A pentagon in the magnetic field B = 1.5

The vertices are (2, 0), (5, 0), (6, 2), (2, 4) and (0, 1). Bound the lowest eigenvalue λ₁ of the continuum (−i∇ − A)², with curl A = B and hard walls.

Bounds, including that on |A|, are rounded outwards (lower ones down, upper ones up). Percentages come from the printed bounds.

The flux is 1.5×15/2π = 3.58 quanta. Take A = B(−0.6y + 1.1, 0.4x − 1.2).

corner | A/B | squared
(2, 0) | (1.1, −0.4) | 1.37
(5, 0) | (1.1, 0.8) | 1.85
(6, 2) | (−0.1, 1.2) | 1.45
(2, 4) | (−1.3, −0.4) | 1.85
(0, 1) | (0.5, −1.2) | 1.69

So |A| ≤ 1.37B, and by the triangle inequality no √λₙ moves faster than 1.37 per unit of B. If the bound so carried for level n exceeds Ritz value n − 1, Lehmann–Goerisch restores tight lower bounds below n. Each step thus spends at least one level. At B = 0, where Lehmann–Goerisch starts the chain from Liu's bound on a higher level, 1.3929 ≤ λ₁ ≤ 1.3930. Each row carries one bound to the next field, checks it against the Ritz value below it, and encloses λ₁ there.

at the old B | new B | carried bound | Ritz | λ₁
λ₂₃ ≥ 23.33 | 0.01 | (√23.33 − 0.0137)² ≥ 23.19 | λ₂₂ ≤ 22.74 | 1.393 to 1.394
λ₂₂ ≥ 22.44 | 0.04 | (√22.44 − 0.0411)² ≥ 22.05 | λ₂₁ ≤ 21.40 | 1.393 to 1.394
λ₂₀ ≥ 20.84 | 0.05 | (√20.84 − 0.0137)² ≥ 20.71 | λ₁₉ ≤ 20.39 | 1.393 to 1.394
λ₁₉ ≥ 19.99 | 0.12 | (√19.99 − 0.0959)² ≥ 19.14 | λ₁₈ ≤ 18.71 | 1.396 to 1.397
λ₁₈ ≥ 18.53 | 0.15 | (√18.53 − 0.0411)² ≥ 18.17 | λ₁₇ ≤ 17.89 | 1.398 to 1.399
λ₁₇ ≥ 17.71 | 0.16 | (√17.71 − 0.0137)² ≥ 17.59 | λ₁₆ ≤ 17.26 | 1.398 to 1.399
λ₁₆ ≥ 17.13 | 0.19 | (√17.13 − 0.0411)² ≥ 16.79 | λ₁₅ ≤ 16.60 | 1.401 to 1.402
λ₁₅ ≥ 16.45 | 0.36 | (√16.45 − 0.2329)² ≥ 14.61 | λ₁₄ ≤ 14.48 | 1.422 to 1.423
λ₁₄ ≥ 14.38 | 0.39 | (√14.38 − 0.0411)² ≥ 14.06 | λ₁₃ ≤ 13.92 | 1.427 to 1.428
λ₁₃ ≥ 13.85 | 0.41 | (√13.85 − 0.0274)² ≥ 13.64 | λ₁₂ ≤ 13.46 | 1.430 to 1.431
λ₁₂ ≥ 13.38 | 0.47 | (√13.38 − 0.0822)² ≥ 12.78 | λ₁₁ ≤ 12.68 | 1.442 to 1.443
λ₁₁ ≥ 12.60 | 0.61 | (√12.60 − 0.1918)² ≥ 11.27 | λ₁₀ ≤ 11.24 | 1.476 to 1.477
λ₁₀ ≥ 11.15 | 0.74 | (√11.15 − 0.1781)² ≥ 9.992 | λ₉ ≤ 9.901 | 1.515 to 1.516
λ₉ ≥ 9.873 | 0.81 | (√9.873 − 0.0959)² ≥ 9.279 | λ₈ ≤ 9.189 | 1.539 to 1.540
λ₈ ≥ 9.160 | 0.89 | (√9.160 − 0.1096)² ≥ 8.508 | λ₇ ≤ 8.467 | 1.568 to 1.569
λ₇ ≥ 8.423 | 1.04 | (√8.423 − 0.2055)² ≥ 7.272 | λ₆ ≤ 7.172 | 1.631 to 1.632
λ₆ ≥ 7.166 | 1.21 | (√7.166 − 0.2329)² ≥ 5.973 | λ₅ ≤ 5.901 | 1.712 to 1.713
λ₅ ≥ 5.889 | 1.28 | (√5.889 − 0.0959)² ≥ 5.432 | λ₄ ≤ 5.363 | 1.749 to 1.750
λ₄ ≥ 5.359 | 1.5 | (√5.359 − 0.3014)² ≥ 4.054 | λ₃ ≤ 3.832 | 1.87531 to 1.87534

After 19 steps with 536 quintic functions (5.0 s), 1.87531 ≤ λ₁ ≤ 1.87534, a width of 0.0062% of the magnetic shift, which is about 1.87534 − 1.3929 = 0.48244. Also 2.652 ≤ λ₂ ≤ 2.653 and 3.830 ≤ λ₃ ≤ 3.832. The Landau bound λ₁ ≥ B reaches 80% of λ₁, and the diamagnetic bound, which is the field-free 1.3929, reaches 74%. Uncertified, the field-free state has the position covariance C ≈ [0.671, −0.056; −0.056, 0.365], so its shift B² det C/tr C ≈ 0.525 in the best linear gauge is 1.09 times the true one.